Twelve strictly correlated electrons in a Gaussian dot with a power-law core

In the continuous plane, twelve electrons have a density ρ that is the sum of a part ∝ (1 + r²/4)⁻⁴, holding 2, and a part ∝ exp(−r²/4), holding 10. Pairs at distance d repel with w = 1/d. V is the least mean repulsion of any plan, a joint distribution of the 12 positions with density ρ.

Bounds on V are rounded outwards (lower ones down, upper ones up), and percentages come from the printed numbers unless stated otherwise.

A first bound uses only ∫r²ρ = 2·2 + 10·4 = 44. As Σ_{i<j} d² = 12Σ|r_i|² − |Σr_i|², the mean d² of the 66 pairs is at most (2/11)·44 = 8, and since w is falling and convex in d², V is at least 66 times w at that d²: V ≥ 23.3.

Upper bounds. The mean number N(r) within r is 1, 2, … at r = 0.517, 0.758, 0.963, 1.16, 1.35, 1.54, 1.75, 1.98, 2.25, 2.58, 3.07. Cut ρ into 2400 thin annuli of equal weight, deal them into 200 equally likely configurations, optimize each one's angles and rotate it at random. Placing electrons at N(r) = t, 1 + t, 2 + t, … for 0 < t < 1 gives V ≤ 32.133, the zigzag t, 2 − t, 2 + t, 4 − t, 4 + t, … gives 32.057, and annealing the deal gives 32.018 (9 s).

Lower bounds. Suppose w ≥ g = u(r) + u(r′) + Σ_{l≤L} K_l(r, r′) cos lθ at all radii and mutual angles θ, where each kernel K_l is positive semidefinite. Summed over all pairs and self-pairs, its term is a sum of squared multipole moments, which average at least those of ρ (zero for l > 0). So V ≥ 11∫ρu + ½∬ρρK₀ − ½Σ∫ρK_l(r, r). A semidefinite program finds g in 20 radial splines, and interval arithmetic checks it everywhere, lowering it slightly where needed. Gaps to the best plan are relative to its repulsion:
L | unknowns | V ≥ | gap | time | g at r = r′ = 1.5
0 | 210 | 23.217 | 27% | 5 s | 0.333
1 | 420 | 29.156 | 8.9% | 8 s | 0.468 + 0.190 cos θ
2 | 630 | 31.085 | 2.9% | 10 s | 0.546 + 0.301 cos θ + 0.088 cos 2θ
3 | 840 | 31.745 | 0.85% | 13 s | 0.594 + 0.373 cos θ + 0.141 cos 2θ + 0.043 cos 3θ
4 | 1050 | 31.942 | 0.24% | 15 s | 0.623 + 0.418 cos θ + 0.177 cos 2θ + 0.068 cos 3θ + 0.019 cos 4θ
6 | 1470 | 31.978 | 0.12% | 22 s | 0.637 + 0.439 cos θ + 0.195 cos 2θ + 0.082 cos 3θ + 0.029 cos 4θ + 0.007 cos 5θ
8 | 1890 | 31.979 | 0.12% | 38 s | 0.637 + 0.439 cos θ + 0.195 cos 2θ + 0.082 cos 3θ + 0.029 cos 4θ + 0.007 cos 5θ
Terms of g under 0.0005 in size are left out.

So 31.979 ≤ V ≤ 32.018. What follows is uncertified. In the best plan, multipole fluctuations account for 11% of the unrounded gap (l = 0), 8% (l = 1), 7% (l = 2), 3% (l = 3), 5% (l = 4) and 3% (l = 5). The rest is any other l, w − g on the plan's pairs, and discretization.

The bound's derivative approximates the Kantorovich potential v = δV/δρ; a trap −v would balance the repulsion. The last three columns are averages over the best plan, for an electron at r and for the count within r:
r | N(r) | ρ | v − v(4) | r² × outward force | distance to nearest neighbour | count's variance
0.23 | 0.21 | 1.2 | 5.59 | 0.04 | 0.96 | 0.17
0.4 | 0.61 | 1.2 | 5.43 | 0.18 | 0.99 | 0.24
0.71 | 1.78 | 1.0 | 4.97 | 0.89 | 0.98 | 0.57
0.96 | 2.98 | 0.84 | 4.49 | 1.84 | 1.0 | 0.15
1.2 | 4.23 | 0.69 | 3.99 | 3.10 | 1.1 | 0.59
1.4 | 5.27 | 0.58 | 3.56 | 4.26 | 1.1 | 0.52
1.7 | 6.75 | 0.44 | 2.92 | 5.94 | 1.3 | 0.67
1.9 | 7.65 | 0.36 | 2.52 | 6.95 | 1.3 | 0.52
2.2 | 8.83 | 0.26 | 1.98 | 8.20 | 1.5 | 0.79
2.7 | 10.29 | 0.14 | 1.23 | 9.59 | 1.7 | 0.36
3.4 | 11.41 | 0.046 | 0.471 | 10.50 | 2.2 | 0.30
4 | 11.80 | 0.015 | 0 | 10.86 | 2.6 | 0.16

How closely the rounded series for g follow w at r = r′ = 1.5 (rounded and not yet lowered, they can slightly exceed it):
θ | w | L = 1 | L = 2 | L = 4 | L = 8
15° | 2.554 | 0.652 | 0.913 | 1.238 | 1.304
30° | 1.288 | 0.633 | 0.851 | 1.064 | 1.094
45° | 0.871 | 0.602 | 0.759 | 0.851 | 0.855
60° | 0.667 | 0.563 | 0.653 | 0.666 | 0.666
75° | 0.548 | 0.517 | 0.548 | 0.539 | 0.545
90° | 0.471 | 0.468 | 0.458 | 0.465 | 0.471
105° | 0.420 | 0.419 | 0.392 | 0.419 | 0.420
120° | 0.385 | 0.373 | 0.352 | 0.384 | 0.384
150° | 0.345 | 0.303 | 0.329 | 0.340 | 0.346
180° | 0.333 | 0.278 | 0.333 | 0.333 | 0.333

Each program's dual is a relaxed pair distribution. In any plan 12 + 2⟨Σ_{i<j} cos lθ⟩ is a mean square, but these distributions need to keep it nonnegative only for l ≤ L:
l | L = 1 | L = 2 | L = 4 | L = 8 | plan
1 | 0.1 | 0.2 | 0.5 | 0.4 | 0.3
2 | −112 | 1.3 | 0.7 | 1.1 | 1.4
3 | 42 | −100 | 1.2 | 0.5 | 0.5
4 | 122 | 56 | 9 | 10 | 10
5 | −34 | 19 | −35 | 1.4 | 4
6 | −75 | 91 | 58 | 8 | 15

Some of the plan's configurations, as radii and angles from the outermost, with their repulsion before rounding:
2.9 at 0°, 2.5 at 179°, 2.4 at 287°, 2.4 at 72°, 1.9 at 227°, 1.8 at 131°, 1.3 at 329°, 1.2 at 30°, 0.94 at 265°, 0.93 at 95°, 0.85 at 180°, 0.16 at 357°: repulsion 32.5
2.9 at 0°, 2.9 at 81°, 2.2 at 196°, 2.1 at 297°, 2.0 at 144°, 1.8 at 244°, 1.4 at 41°, 1.2 at 341°, 1.1 at 103°, 0.79 at 181°, 0.73 at 269°, 0.28 at 46°: repulsion 32.6
4.0 at 0°, 2.9 at 116°, 2.4 at 280°, 1.9 at 173°, 1.8 at 227°, 1.6 at 71°, 1.5 at 21°, 1.4 at 328°, 1.1 at 123°, 0.84 at 274°, 0.64 at 192°, 0.36 at 33°: repulsion 32.0
3.7 at 0°, 2.9 at 173°, 2.5 at 263°, 2.3 at 87°, 1.6 at 323°, 1.6 at 28°, 1.5 at 210°, 1.4 at 140°, 1.0 at 269°, 0.89 at 82°, 0.54 at 351°, 0.43 at 181°: repulsion 31.7
3.4 at 0°, 3.0 at 172°, 2.6 at 265°, 2.3 at 85°, 1.6 at 322°, 1.5 at 210°, 1.5 at 28°, 1.4 at 140°, 1.0 at 267°, 0.86 at 83°, 0.50 at 348°, 0.49 at 181°: repulsion 31.8